The one-electron bond of charges 0.5 and 0.2, over all distances

In atomic units and in the continuum, h = −∇²/2 − 0.5/r₁ − 0.2/r₂ has the ground-state energy ε when its centres are fixed R apart. Bound E, the least value of ε + 0.1/R.

Final and intermediate bounds are rounded outwards (lower ones down, upper ones up), with their coefficients and those of P rounded in the safe direction. The gap comes from the printed bounds.

1. Local energies at a few distances. Put ξ = (r₁ + r₂)/R, η = (r₂ − r₁)/R, x = (1 − η)/2 and ψ = (ξ + c)^σ·e^(βη − pξ)P(x), with σ = 0.7R/(2p) − 1. Then hψ/ψ + 2p²/R² = (GP/P − f)/(2r₁r₂), where y = 1/(ξ + c),
f = σ[2pc + σ + 1 − 2(p(c² − 1) + cσ)y + (σ − 1)(c² − 1)y²] and GP = x(1 − x)(4(p² − β²)P + 4βP′ − P″) + (1 − 2x)((2β − 0.3R)P − P′).
By Barta's inequality, P > 0 and GP ≥ P·max f prove that h is at least −2p²/R². P comes from the power series, and a polynomial is nonnegative on [0, 1] if its coefficients' running sums are.
R = 1.5, p = 0.496: σ = 1.05/0.992 − 1 ≈ 0.058468, and c = 0.96 gives f ≤ 0.1176 − 0.0020y + 0.0044y² ≤ 0.1178 for 0 < y ≤ 1/1.96. With β = 0.2, P = 1 − 0.168x + 0.12x² has GP − 0.1178P = 0.0002 + 0.0018544x + 0.046957248x² + 0.057330432x³ − 0.09888768x⁴ ≥ 0. So R²ε ≥ −0.492032.
R = 1.9, p = 0.616: σ = 1.33/1.232 − 1 ≈ 0.079545, and c = 0.95 gives f ≤ 0.1790 − 0.0024y + 0.0072y² ≤ 0.1797 for 0 < y ≤ 1/1.95. With β = 0.3, P = 1 − 0.15x + 0.16x² + 0.019x³ has GP − 0.1797P = 0.0003 + 0.000279x + 0.0065504x² + 0.25888114x³ − 0.232793184x⁴ − 0.021998656x⁵ ≥ 0. So R²ε ≥ −0.758912.
R = 2.4, p = 0.763: σ = 1.68/1.526 − 1 ≈ 0.10092, and c = 0.95 gives f ≤ 0.2575 − 0.0043y + 0.0089y² ≤ 0.2577 for 0 < y ≤ 1/1.95. With β = 0.3, P = 1 − 0.38x + 0.28x² − 0.01x³ has GP − 0.2577P = 0.0023 + 0.016202x − 0.01572888x² + 0.54230316x³ − 0.53731604x⁴ + 0.01968676x⁵ ≥ 0. So R²ε ≥ −1.164338.
R = 3.2, p = 0.977: σ = 2.24/1.954 − 1 ≈ 0.14637, and c = 0.94 gives f ≤ 0.4367 − 0.0069y + 0.0146y² ≤ 0.4371 for 0 < y ≤ 1/1.94. With β = 0.4, P = 1 − 0.598x + 0.425x² − 0.073x³ + 0.052x⁴ has GP − 0.4371P = 0.0009 + 0.0023818x + 0.000043132x² + 0.012400968x³ + 0.086089032x⁴ + 0.0811045x⁵ − 0.165262032x⁶ ≥ 0. So R²ε ≥ −1.909058.
R = 4.3, p = 1.27: σ = 3.01/2.54 − 1 ≈ 0.18504, and c = 0.9 gives f ≤ 0.643 + 0.028y + 0.029y² ≤ 0.666 for 0 < y ≤ 1/1.9. With β = 0.5, P = 1 − 0.956x + 0.78x² − 0.25x³ + 0.158x⁴ has GP − 0.666P = 0.001536x − 0.0014896x² + 0.0073776x³ + 0.012804x⁴ + 1.0518928x⁵ − 0.8613528x⁶ ≥ 0. So R²ε ≥ −3.2258.
R = 5.8, p = 1.66: σ = 4.06/3.32 − 1 ≈ 0.22289, and c = 0.9 gives f ≤ 0.939 + 0.052y + 0.033y² ≤ 0.976 for 0 < y ≤ 1/1.9. With β = 1, P = 1 − 0.72x + 0.67x² + 0.01x³ + 0.26x⁴ has GP − 0.976P = 0.004 + 0.01792x − 0.013848x² + 0.125576x³ + 4.413856x⁴ − 2.5396x⁵ − 1.825824x⁶ ≥ 0. So R²ε ≥ −5.5112.

2. Between them. R²ε is concave, since in units of R the operator R²h is linear in R. So it lies above its chords, and for U = ε + 0.1/R:
R ≤ 1.2: the united atom gives R²ε ≥ −0.245R², and U ≥ −0.1617.
1.2 to 1.5: R²ε ≥ 0.2042 − 0.4642R, so U ≥ 0.2042/R² − 0.3642/R ≥ −0.1617, with the minimum at R = 1.2.
1.5 to 1.9: R²ε ≥ 0.5087 − 0.6672R, so U ≥ 0.5087/R² − 0.5672/R ≥ −0.1582, with the minimum at R ≈ 1.79.
1.9 to 2.4: R²ε ≥ 0.7817 − 0.8109R, so U ≥ 0.7817/R² − 0.7109/R ≥ −0.1617, with the minimum at R ≈ 2.20.
2.4 to 3.2: R²ε ≥ 1.0698 − 0.9309R, so U ≥ 1.0698/R² − 0.8309/R ≥ −0.1614, with the minimum at R ≈ 2.58.
3.2 to 4.3: R²ε ≥ 1.9216 − 1.1971R, so U ≥ 1.9216/R² − 1.0971/R ≥ −0.1566, with the minimum at R ≈ 3.50.
4.3 to 5.8: R²ε ≥ 3.3256 − 1.5236R, so U ≥ 3.3256/R² − 1.4236/R ≥ −0.1524, with the minimum at R ≈ 4.67.
R ≥ 5.8: ε rises with R (Lieb and Simon), so U ≥ −5.5112/5.8² ≥ −0.1639.
The least of these gives E ≥ −0.1639.

3. A trial state at R = 2.3. Take e^(−0.7ξ)Y with Y = 1 + 0.4η + 0.14η². The volume element is (ξ² − η²)dξ dη. So for charges Z₁ and Z₂ and a decay rate w in ξ, ⟨h⟩ = 2⟨w²(ξ² − 1) + (1 − η²)Y′²/Y² − R(Z₁ + Z₂)ξ − R(Z₁ − Z₂)η⟩/(R²⟨ξ² − η²⟩), with separate averages over ξ and η. The weight e^(−1.4ξ) on ξ > 1 gives ⟨ξ⟩ = 12/7 and ⟨ξ²⟩ = 169/49. Also
Y² = 1 + 0.8η + 0.44η² + 0.112η³ + 0.0196η⁴ and (1 − η²)Y′² = 0.16 + 0.224η − 0.0816η² − 0.224η³ − 0.0784η⁴.
The weight Y² has mean 43147/37500 on |η| < 1, and gives ⟨η⟩ = 10840/43147, ⟨η²⟩ = 15905/43147 and ⟨(1 − η²)Y′²/Y²⟩ = 4392/43147. So
⟨h⟩ ≈ 2(0.7²·2.449 + 0.10179 − 1.61·1.7143 − 0.69·0.25123)/(2.3²(3.4490 − 0.36862)), and ⟨h⟩ ≤ −0.2002. Hence E ≤ −0.2002 + 0.1/2.3 ≤ −0.1567.

Result: −0.1639 ≤ E ≤ −0.1567. The gap is 22.7% of the trial state's bond energy, 0.0317. Numerical separation gives −0.1568 (uncertified), 0.0071 above the lower bound and 0.0001 below the upper. Against the separated limit −0.125, the bond is worth between 0.0317 and 0.0389. The weakest stretch starts at R = 5.8.